Quenched free energy of a disordered Widom–Rowlinson chain

Two species share an infinite chain, one particle to a site, and unlike ones may not be neighbours. A step adds a site, with weight u or v for a particle of the first or second species, or w if it is empty. Steps are independently of type A with (u, v) = (4, 1) or B with (u, v) = (1, 4), equally likely, and w = 1 throughout. Bound γ = lim ⟨ln Z⟩/N = −βf per step.

Bounds are rounded outwards (lower ones down, upper ones up), and the gaps between them come from the printed numbers.

The state is the last site: empty, first or second species. From the old state (row) to the new (column), the transfer matrices are A = [1 4 1; 1 4 0; 1 0 1] and B = [1 1 4; 1 1 0; 1 0 4].

By Jensen, averaging Z itself bounds γ from above: (1/2)A + (1/2)B = [2 5 5; 2 5 0; 2 0 5]/2 has the characteristic polynomial 4λ³ − 24λ² + 25λ + 25 and top eigenvalue (7 + √89)/4 ≈ 4.1085, so γ ≤ 1.4131. Multiplying each type's matrix by some c > 0 only adds ⟨ln c⟩ to γ, but can improve this annealed bound (Morita). Here that gains nothing. Such weights on runs of 2, 3 and 4 steps give 1.4038, 1.40182 and 1.40133. From below, ln Z is convex in the entries' logarithms, so each entry may be replaced by its geometric mean: [1 2 2; 1 2 0; 1 0 2] has eigenvalue 3.56155, and γ ≥ 1.2701.

End the product of matrices with the column e = (3, 1, 1), which doesn't change γ. A step M after the k steps W multiplies Z by a weighted mean of the ratios of WMe's components to We's, whatever came earlier. So the mean logarithms of the least and greatest ratio bound γ.
k = 0: Ae = (8, 7, 4): 8/3 to 7; Be = (8, 4, 7): 8/3 to 7. So ln(8/3) ≤ γ ≤ ln 7, or 0.980 ≤ γ ≤ 1.946.
k = 1: AAe = (40, 36, 12): 3 to 36/7; ABe = (31, 24, 15): 24/7 to 31/8; BAe = (31, 15, 24): 24/7 to 31/8; BBe = (40, 12, 36): 3 to 36/7. So (1/2) ln 3 + (1/2) ln(24/7) ≤ γ ≤ (1/2) ln(36/7) + (1/2) ln(31/8), or 1.165 ≤ γ ≤ 1.497.
k = 2: AAAe = (196, 184, 52): 13/3 to 46/9; AABe = (142, 127, 46): 127/36 to 23/6; ABAe = (115, 91, 55): 11/3 to 91/24; ABBe = (124, 88, 76): 11/3 to 76/15; BAAe = (124, 76, 88): 11/3 to 76/15; BABe = (115, 55, 91): 11/3 to 91/24; BBAe = (142, 46, 127): 127/36 to 23/6; BBBe = (196, 52, 184): 13/3 to 46/9. So 1.331 ≤ γ ≤ 1.483.
k = 3: AAAAe = (984, 932, 248): 62/13 to 233/46; AAABe = (696, 650, 188): 325/92 to 47/13; AABAe = (534, 479, 170): 85/23 to 479/127; AABBe = (552, 476, 200): 476/127 to 100/23; ABAAe = (516, 428, 212): 212/55 to 428/91; ABABe = (426, 335, 206): 335/91 to 206/55; ABBAe = (453, 326, 269): 269/76 to 163/44; ABBBe = (588, 404, 380): 101/22 to 5; BAAAe = (588, 380, 404): 101/22 to 5; BAABe = (453, 269, 326): 269/76 to 163/44; BABAe = (426, 206, 335): 335/91 to 206/55; BABBe = (516, 212, 428): 212/55 to 428/91; BBAAe = (552, 200, 476): 476/127 to 100/23; BBABe = (534, 170, 479): 85/23 to 479/127; BBBAe = (696, 188, 650): 325/92 to 47/13; BBBBe = (984, 248, 932): 62/13 to 233/46. So 1.361 ≤ γ ≤ 1.437.

Gaps are relative to the plain annealed bound's excess over the last row's midpoint, 0.0119.
k | sequences | γ ≥ | γ ≤ | gap | time
3 | 16 | 1.361 | 1.437 | 639% | <0.01 s
4 | 32 | 1.382 | 1.420 | 319% | <0.01 s
5 | 64 | 1.392 | 1.411 | 160% | <0.01 s
6 | 128 | 1.3966 | 1.4057 | 76% | <0.01 s
7 | 256 | 1.3989 | 1.4034 | 38% | <0.01 s
8 | 512 | 1.4000 | 1.4023 | 19% | <0.01 s
10 | 2,048 | 1.40088 | 1.40142 | 4.5% | 0.02 s
12 | 8,192 | 1.40108 | 1.40122 | 1.2% | 0.06 s
14 | 32,768 | 1.401136 | 1.401168 | 0.27% | 0.2 s
16 | 131,072 | 1.4011482 | 1.4011558 | 0.064% | 0.8 s
18 | 524,288 | 1.4011510 | 1.4011529 | 0.016% | 3 s

The periodic chain AB = [6 5 8; 5 5 4; 2 1 8] grows at 1.3120 per step, below γ. Long pure stretches, with eigenvalues 5.0514 and 5.0514, give 1.6197, above γ.